Ground-state positivity for the cluster model in a field on a triangle

Each site has a spin ½ with Pauli matrices X, Y, Z, and a string is a product of these. Without a trial state, bound ⟨O⟩ from below in every ground state, for
  (a) H = −X₁Z₂Z₃ − Z₁X₂Z₃ − 4Z₁Z₂X₃ − Y₁ − Y₂ − Y₃
    O = Z₁X₂Z₃
  (b) H = −3X₁Z₂Z₃ − 3Z₁X₂Z₃ − 3Z₁Z₂X₃ − Y₁ − Y₂ − Y₃
    O = Z₁Z₂X₃

Lower bounds are rounded down. Percentages come from the rounded numbers as printed.

(a) No operator A can lower a ground state's energy E₀, so ⟨A†[H, A]⟩ = ⟨A†(H − E₀)A⟩ ≥ 0. Write Re for the Hermitian part. A commutator with H has mean 0 in any eigenstate. Take
  A₁ = Z₂Z₃ + iY₁Z₂X₃ + 2iZ₁ + X₁Y₂ − 3X₁Y₃
    [H, A₁] = −4X₁ − 6Y₁Z₂Z₃ − 8iZ₂X₃ − 2X₁Y₂Y₃ + 4iZ₁Y₂ + 2iZ₁Y₃ + 2Y₁X₂X₃
    Re(A₁†[H, A₁]) = 30X₁Z₂Z₃ − 26Z₁Z₂X₃ − 24Y₁ + 12Y₂ + 28Y₃ + 6Z₁X₂Z₃ + 10X₁X₂X₃ − 16Y₁Y₂Y₃
  A₂ = 7Z₂ − 6iZ₁Y₂Z₃ + 3iX₂
    [H, A₂] = −6X₁Y₂Z₃ + 14iZ₁Y₂Z₃ − 18Z₂ + 12Z₁Y₂X₃ − 14iX₂
    Re(A₂†[H, A₂]) = −252 − 18X₁Z₂Z₃ + 206Z₁X₂Z₃ + 36Z₁Z₂X₃ + 36Y₁ + 152Y₂ − 72Y₃
  i[H, X₁X₂Z₃]/2 = Y₂ + Y₁ + 4Y₁Y₂Y₃ − Z₁X₂Z₃ − X₁Z₂Z₃ + X₁X₂X₃, whose mean is 0
  i[H, Z₁Z₂Z₃]/2 = −Y₁ − Y₂ − 4Y₃ + X₁Z₂Z₃ + Z₁X₂Z₃ + Z₁Z₂X₃, whose mean is 0
  i[H, Z₁X₂X₃]/2 = Y₁Y₂Y₃ + Y₃ + 4Y₂ + X₁X₂X₃ − Z₁Z₂X₃ − Z₁X₂Z₃, whose mean is 0
Let W = 3Re(A₁†[H, A₁]) + Re(A₂†[H, A₂]) + 26(i[H, X₁X₂Z₃]/2) − 11(i[H, Z₁Z₂Z₃]/2) − 56(i[H, Z₁X₂X₃]/2), and compare it with O term by term:
operator | coefficient in W | in 243·O
Z₁X₂Z₃ | 3·6 + 206 + 26·(−1) − 11 − 56·(−1) = 243 | 243
X₁Z₂Z₃ | 3·30 − 18 + 26·(−1) − 11 = 35 | 0
Z₁Z₂X₃ | 3·(−26) + 36 − 11 − 56·(−1) = 3 | 0
Y₁ | 3·(−24) + 36 + 26 − 11·(−1) = 1 | 0
Y₂ | 3·12 + 152 + 26 − 11·(−1) − 56·4 = 1 | 0
Y₃ | 3·28 − 72 − 11·(−4) − 56 = 0 | 0
X₁X₂X₃ | 3·10 + 26 − 56 = 0 | 0
Y₁Y₂Y₃ | 3·(−16) + 26·4 − 56 = 0 | 0
1 | −252 | 0
So 243·O = W + 252 − 35X₁Z₂Z₃ − 3Z₁Z₂X₃ − Y₁ − Y₂. As ⟨W⟩ ≥ 0 and no string's mean exceeds 1 in size, ⟨O⟩ ≥ (252 − 35 − 3 − 1 − 1)/243 = 212/243 ≥ 0.8724.

Numerically (uncertified) the mean is 0.894, of which the bound proves 98%.

(b) Take
  A₁ = Z₁ + iX₁Y₃
    [H, A₁] = 6iY₁Z₂Z₃ − 6Z₂X₃ − 2iX₁ − 2Z₁Y₃
    Re(A₁†[H, A₁]) = 12X₁Z₂Z₃ − 12Z₁Z₂X₃ + 4Y₁ − 4Y₃
  A₂ = 3Z₃ − 4iZ₁Z₂Y₃ + X₁Z₂ + iX₃
    [H, A₂] = −6iY₁X₃ − 26Z₃ − 2X₁Z₂Y₃ − 2Z₁X₂Y₃ + 18iZ₁Z₂Y₃ + 2iZ₁Z₂ − 2iX₁X₂ − 6iX₃
    Re(A₂†[H, A₂]) = −156 − 52X₁Z₂Z₃ + 36Y₁Y₃ − 2Z₁X₂Z₃ + 166Z₁Z₂X₃ + 4Y₁ + 10Y₂ + 34Y₃ − 2X₁X₂X₃ − 10Y₁Y₂Y₃
  i[H, X₁Z₂X₃]/2 = 3Y₃ + 3Y₁Y₂Y₃ + 3Y₁ − Z₁Z₂X₃ + X₁X₂X₃ − X₁Z₂Z₃, whose mean is 0
  i[H, Z₁X₂X₃]/2 = 3Y₁Y₂Y₃ + 3Y₃ + 3Y₂ + X₁X₂X₃ − Z₁Z₂X₃ − Z₁X₂Z₃, whose mean is 0
  i[H, Z₁Z₂Z₃]/2 = −3Y₁ − 3Y₂ − 3Y₃ + X₁Z₂Z₃ + Z₁X₂Z₃ + Z₁Z₂X₃, whose mean is 0
Let W = 47Re(A₁†[H, A₁]) + 9Re(A₂†[H, A₂]) − 7(i[H, X₁Z₂X₃]/2) + 37(i[H, Z₁X₂X₃]/2) + 67(i[H, Z₁Z₂Z₃]/2):
operator | in W | in 967·O
Z₁Z₂X₃ | 47·(−12) + 9·166 − 7·(−1) + 37·(−1) + 67 = 967 | 967
X₁Z₂Z₃ | 47·12 + 9·(−52) − 7·(−1) + 67 = 170 | 0
Y₁ | 47·4 + 9·4 − 7·3 + 67·(−3) = 2 | 0
Y₃ | 47·(−4) + 9·34 − 7·3 + 37·3 + 67·(−3) = 7 | 0
Y₁Y₃ | 9·36 = 324 | 0
Z₁X₂Z₃ | 9·(−2) + 37·(−1) + 67 = 12 | 0
Y₂ | 9·10 + 37·3 + 67·(−3) = 0 | 0
X₁X₂X₃ | 9·(−2) − 7 + 37 = 12 | 0
Y₁Y₂Y₃ | 9·(−10) − 7·3 + 37·3 = 0 | 0
1 | 9·(−156) = −1404 | 0
So 967·O = W + 1404 − 170X₁Z₂Z₃ − 2Y₁ − 7Y₃ − 324Y₁Y₃ − 12Z₁X₂Z₃ − 12X₁X₂X₃. Thus ⟨O⟩ ≥ (1404 − 170 − 2 − 7 − 324 − 12 − 12)/967 = 877/967 ≥ 0.9069.

Numerically the mean is 0.949, of which the bound proves 96%.